Boundary terms in a cluster bound for the t–J–V model on the chain of face-sharing octahedra at n = 2/3

Spin-½ electrons move on an infinite one-dimensional lattice with sites A, B and C in each cell, and the operators c are projected so that no site is doubly occupied. Each cell's bonds, with the far end's cell offset in brackets, are of two types:
  α (in triangles): A–B, A–C, B–C, with t = 1, V = 1, J = 0.4
  β (between triangles): A–B(1), A–C(1), B–A(1), B–C(1), C–A(1), C–B(1), with t = 0.5, V = 0.5, J = 0.1
Each site has six bonds.

  H = Σ_bonds [−t T_ij + V n_i n_j + J(S_i·S_j − (1/4) n_i n_j)],

with T_ij = Σ_σ (c†_iσ c_jσ + h.c.), n_i = n_i↑ + n_i↓ and S_i the spin at i. There are n = 2/3 electrons per site, or 2 per cell, and e is the ground-state energy per site.

Take the cluster A0 B0 A1 B1 C1 C2, with sites numbered 1 to 6 in that order. Sites are named by position, so B1 is site B of cell 1. Which equalities between the means of equivalent operators raise its lower bound on e most, once the weights of H's own terms are optimized?

Bounds are rounded outwards (lower ones down, upper ones up). Gaps and percentages come from the printed numbers.

Averaging a ground state over the lattice's symmetries keeps its energy and gives equivalent terms equal means. All sites are equivalent. So if a cluster operator h has the same total coefficient, for each type of term, as one cell of H − μ Σ n_i, then 3e − 2μ = ⟨h⟩, which is at least the lowest level λ of h over all sectors of particle number and Sᶻ. Each bound has its own best μ, and a cluster's means refer to a mixture of the lowest states of h with the right density. The cluster has the bonds α 12 34 35 45, β 14 15 23 25 36 46. Equal weights give
  h = −0.75(T_12 + T_34 + T_35 + T_45) − 0.5(T_14 + T_15 + T_23 + T_25 + T_36 + T_46) + 0.3(S_1·S_2 + S_3·S_4 + S_3·S_5 + S_4·S_5) + 0.675(n_1 n_2 + n_3 n_4 + n_3 n_5 + n_4 n_5) + 0.1(S_1·S_4 + S_1·S_5 + S_2·S_3 + S_2·S_5 + S_3·S_6 + S_4·S_6) + 0.475(n_1 n_4 + n_1 n_5 + n_2 n_3 + n_2 n_5 + n_3 n_6 + n_4 n_6) − μ[0.5(n_1 + n_2 + n_3 + n_4 + n_5 + n_6)],
and e ≥ −0.3743 at μ ≈ 3.03. The largest sector has 90 states. Some of the means that should agree are (uncertified)
  T_12 0.510, T_34 0.703, T_35 0.557;
  S_1·S_2 −0.353, S_3·S_4 −0.146, S_3·S_5 −0.120;
  n_1 n_2 0.472, n_3 n_4 0.201, n_3 n_5 0.230;
  T_14 0.151, T_15 0.462, T_36 0.356;
  S_1·S_4 0.027, S_1·S_5 −0.086, S_3·S_6 −0.193;
  n_1 n_4 0.375, n_1 n_5 0.316, n_3 n_6 0.466;
  n_1 0.735, n_3 0.556, n_5 0.521, n_6 0.898.
The optimized weights, at μ = 4.05, round to
  h = −0.99 T_12 − 0.94 T_34 − 1.07(T_35 + T_45)/2 − 1.85(T_14 + T_23)/2 − 1.08(T_15 + T_25)/2 − 0.07(T_36 + T_46)/2 + 0.21 S_1·S_2 + 0.48 S_3·S_4 + 0.51(S_3·S_5 + S_4·S_5)/2 + 0.41(S_1·S_4 + S_2·S_3)/2 + 0.1(S_1·S_5 + S_2·S_5)/2 + 0.09(S_3·S_6 + S_4·S_6)/2 − 0.65 n_1 n_2 + 0.98 n_3 n_4 + 2.37(n_3 n_5 + n_4 n_5)/2 + 1.39(n_1 n_4 + n_2 n_3)/2 + 0.84(n_1 n_5 + n_2 n_5)/2 + 0.62(n_3 n_6 + n_4 n_6)/2 − 2.09(n_1 + n_2)/2 − 6.36(n_3 + n_4)/2 − 3.25 n_5 − 0.45 n_6.
With 0, 1, 2, … electrons the lowest levels are about 0.00, −5.03, −8.19, −8.57, −8.621, −8.602, −7.18. The proved minimum gives e ≥ [−8.6211 + 4.05 × 2]/3 = −0.1737. A separate certificate, not shown, has less rounded coefficients, and its own minimum over all particle numbers gives −0.1713.

Upper bounds come from trial states. Uncorrelated sites, filled at random, have energy 37/45. A Fermi sea with one fixed spin direction on each site in a doubled cell (hardly any net spin, densities that differ by up to 0.56 on equivalent sites) gives e ≤ 0.2888. Matrix-product states of bond dimension 16, 40 and 100 give e ≤ −0.0567, −0.0581 and −0.0583. A gap is the distance from a lower bound to −0.0583, relative to the energy 37/45 + 0.0583 ≈ 0.8805 gained over the uncorrelated sites.

If operators F and G are equivalent in the lattice, a multiple of F − G may be added to h, and the best one forces ⟨F⟩ = ⟨G⟩. Below, operators are averaged over the permutations generated by (1 2)(3 4). We write S_ij = ½ c†_i σ c_j + h.c. (σ being the Pauli matrices). For the five types of operator whose means disagree most, among simple ones on up to three orbitals, imposing just the most violated relation gives
  S_6·S_14 − S_1·S_46, with mean 0.095: e ≥ −0.1658;
  S_5·S_36 − S_1·S_23, with mean 0.055: e ≥ −0.1675;
  S_3·S_24 − S_3·S_56, with mean 0.051: e ≥ −0.1668;
  n_1 S_5·S_6 − n_6 S_1·S_3, with mean 0.047: e ≥ −0.1710;
  n_6 S_1·S_4 − n_1 S_4·S_6, with mean 0.042: e ≥ −0.1666.
Each step below makes such trials and keeps the best, reoptimizing all coefficients. An arrow is a translation, and ~ another symmetry.
step | F | G | their sites | ⟨F⟩, ⟨G⟩ before | both after | lower bound | its rise as a share of the starting gap
1 | S_6·S_14 | S_1·S_46 | C2 A0 B1 ~ A0 B1 C2 | 0.042, −0.053 | −0.003 | −0.1658 | 4.9%
2 | S_5·S_36 | S_1·S_23 | C1 A1 C2 ~ A0 B0 A1 | 0.018, −0.046 | −0.029 | −0.1627 | 2.7%
3 | S_3·S_24 | S_3·S_56 | A1 B0 B1 ~ A1 C1 C2 | −0.027, −0.071 | −0.042 | −0.1581 | 4.1%
4 | n_3 T_24 | n_3 T_56 | A1 B0 B1 ~ A1 C1 C2 | −0.018, −0.086 | −0.018 | −0.1543 | 3.4%
5 | S_3·S_15 | S_1·S_23 | A1 A0 C1 ~ A0 B0 A1 | −0.005, −0.050 | −0.019 | −0.1497 | 4.1%
6 | T_56 | T_13 | C1 C2 ~ A0 A1 | 0.044, 0.005 | 0.003 | −0.1457 | 3.5%
7 | n_1 T_25 | n_3 T_46 | A0 B0 C1 → A1 B1 C2 | 0.252, 0.222 | 0.257 | −0.1436 | 1.9%
8 | n_5 S_1·S_2 | n_1 S_4·S_5 | C1 A0 B0 ~ A0 B1 C1 | −0.048, −0.072 | −0.058 | −0.1411 | 2.2%
9 | n_6 S_3·S_4 | n_5 S_1·S_2 | C2 A1 B1 → C1 A0 B0 | −0.035, −0.058 | −0.058 | −0.1400 | 1.0%
10 | S_6·S_35 | S_3·S_12 | C2 A1 C1 ~ A1 A0 B0 | 0.002, −0.022 | −0.015 | −0.1391 | 0.8%
11 | S_6·S_34 | S_1·S_45 | C2 A1 B1 ~ A0 B1 C1 | −0.090, −0.122 | −0.112 | −0.1380 | 1.0%
12 | n_1 S_4·S_6 | n_6 S_1·S_4 | A0 B1 C2 ~ C2 A0 B1 | −0.032, −0.048 | −0.034 | −0.1374 | 0.5%
13 | S_3·S_24 | S_5·S_13 | A1 B0 B1 ~ C1 A0 A1 | −0.041, −0.055 | −0.049 | −0.1362 | 1.1%
14 | n_3 T_46 | n_5 T_14 | A1 B1 C2 ~ C1 A0 B1 | 0.265, 0.250 | 0.263 | −0.1346 | 1.4%
15 | S_5·S_12 | S_6·S_34 | C1 A0 B0 → C2 A1 B1 | −0.092, −0.130 | −0.120 | −0.1321 | 2.2%

At step 5 the largest mismatch, 0.056 between S_1·S_3 and S_5·S_6, would have gained 0.0010, against 0.0046 for the one kept.

Optimizing the weights of H's terms imposes 15 relations and gives −0.1713. Whole families add to that:
family | more relations | lower bound | share of that gap closed
+ S_k·S_ij | 19 | −0.1351 | 32%
+ n_k T_ij | 19 | −0.1401 | 28%
+ n_k S_i·S_j | 19 | −0.1530 | 16%
+ T_ij | 1 | −0.1708 | 0.4%
+ S_i·S_j | 1 | −0.1712 | 0.1%
+ the families on up to two orbitals together | 3 | −0.1708 | 0.4%
+ the families on up to three orbitals together | 66 | −0.1171 | 48%
The single families' largest mismatches at the optimized weights are S_6·S_14 0.042 against S_1·S_46 −0.053; n_3 T_15 0.241 against n_5 T_36 0.203; n_1 S_5·S_6 0.027 against n_6 S_1·S_3 −0.020; T_56 0.018 against T_13 −0.018; S_5·S_6 0.065 against S_1·S_3 0.032.
The families n_i n_j and n_k n_i n_j, with seven relations in all, gain next to nothing alone and have no row. The last row took 1 s from a warm start, and the 15 chosen relations reach 72% of its gain over their starting point.

The gap 0.0588 of the best bound splits among the terms of H by the difference of their uncertified means:
term | coefficient per site | mean in the bound | in the best trial state | part of the gap
T_ij on α bonds | −1 | 0.445 | 0.651 | −0.206
S_i·S_j on α bonds | 0.4 | −0.148 | −0.245 | −0.039
n_i n_j on α bonds | 0.9 | 0.387 | 0.336 | −0.046
T_ij on β bonds | −1 | 0.327 | 0.026 | 0.301
S_i·S_j on β bonds | 0.2 | −0.079 | −0.013 | 0.013
n_i n_j on β bonds | 0.95 | 0.402 | 0.440 | 0.036

Result: −0.1171 ≤ e ≤ −0.0583, a gap of 6.7%. The lower bound comes from adding the families on up to three orbitals together, by a separate certificate that is not shown. The best mean-field energy found, 0.2888, is too high by 0.3471 to 0.4059.